The mixture A₄BC in a two-dimensional trap, with Coulomb forces

Four bosons A of mass 3, one particle B of mass 2 and one particle C of mass 4 move in ℝ², each with p²/2m + ½mx² (ħ = ω = 1). A pair at distance r has V = 0.25/r for AA, V = 0.25/r for AB, V = 0.25/r for AC and V = 0.25/r for BC. E is the ground-state energy.

Bounds, including those on the pairs' levels, are rounded outwards (lower ones down, upper ones up). The gap and its percentage come from the printed numbers.

The total mass is 12 + 2 + 4 = 18. Post's identity makes H − 1 a sum of pair terms ½wp² + ½kr² + V, with k = mm′/18 and w = (m + m′)²/(18mm′). Bazley's projection certifies their levels.
pair | number | k | w | √(wk) | first order | level ≥
AA | 6 | 1/2 | 2/9 | 0.3333 | 0.3333 + 0.5427 | 0.7442
AB | 4 | 1/3 | 25/108 | 0.2778 | 0.2778 + 0.4854 | 0.6399
AC | 4 | 2/3 | 49/216 | 0.3889 | 0.3889 + 0.5802 | 0.8361
BC | 1 | 4/9 | 1/4 | 0.3333 | 0.3333 + 0.5117 | 0.7255
So E ≥ 1 + 6 × 0.7442 + 4 × 0.6399 + 4 × 0.8361 + 0.7255 = 12.0947.

The internal kinetic energy of A₄ can be reshared, since any normalized mix of pᵢ − P/N, pⱼ − P′/N′ and two species' relative momentum is conjugate to r, with P and P′ their total momenta. A share s from N bosons of total mass M gives like pairs w = 4s/M, and n unlike pairs √w = Σ√(s(N − 1)²/Mn) + √((M + M′)²/18MM′n). A gives 0.67 (was 2/3) to AA, 0.11 (was 1/9) to AB and 0.22 (was 2/9) to AC (0.60 s to optimize).
pair | w, rounded down | √(wk) | first order | level ≥
AA | 0.67 × 1/3 ≥ 0.22333 | 0.3342 | 0.3342 + 0.5420 | 0.7449
AB | [√(0.11 × 3/16) + √(49/432)]² ≥ 0.23078 | 0.2774 | 0.2774 + 0.4858 | 0.6396
AC | [√(0.22 × 3/16) + √(2/27)]² ≥ 0.22587 | 0.3880 | 0.3880 + 0.5808 | 0.8354
BC | 1/4 ≥ 0.25000 | 0.3333 | 0.3333 + 0.5117 | 0.7255
Now E ≥ 1 + 6 × 0.7449 + 4 × 0.6396 + 4 × 0.8354 + 0.7255 = 12.0949.

From above take exp(−½Σar²), with a = 0.28 for AA, 0.18 for AB, 0.39 for AC and 0.26 for BC. A pair has ⟨r²⟩ = R and ⟨1/r⟩ = √(π/R), where R is its resistance in a network of conductances a. Modes within A have stiffness 4 × 0.28 + 1 × 0.18 + 1 × 0.39 = 1.69. Energies are rounded up.
pair | R | (1/2)a(1/m + 1/m′) | (1/2)kR | ⟨V⟩ | all such pairs
AA | 2/1.69 ≈ 1.1834 | 0.0934 | 0.2959 | 0.4074 | 4.7802
AB | (3/4)/1.69 + 1/0.94286 ≈ 1.5044 | 0.0750 | 0.2508 | 0.3613 | 2.7484
AC | (3/4)/1.69 + 1/1.751 ≈ 1.0149 | 0.1138 | 0.3383 | 0.4399 | 3.5680
BC | 1/0.7526 ≈ 1.3287 | 0.0975 | 0.2953 | 0.3845 | 0.7773
With the centre of mass, E ≤ 12.8739.

So 12.0949 ≤ E ≤ 12.8739. The gap 0.7790 is 13% of the trial state's Σ|⟨V⟩| = 6.03, and resharing gained little. Gaussians of the unrounded widths overshoot the reshared levels by totals of 0.3165 for AA, 0.1968 for AB, 0.2163 for AC and 0.0484 for BC, leaving 0.0010 for the trial state's extra kinetic energy and rounding.

Scaling every V gives:
V for AB | A's share to AB | Post | reshared | upper
0.05/r | 0.11 | 7.497 | 7.497 | 7.547
1/r | 0.11 | 22.944 | 22.944 | 27.617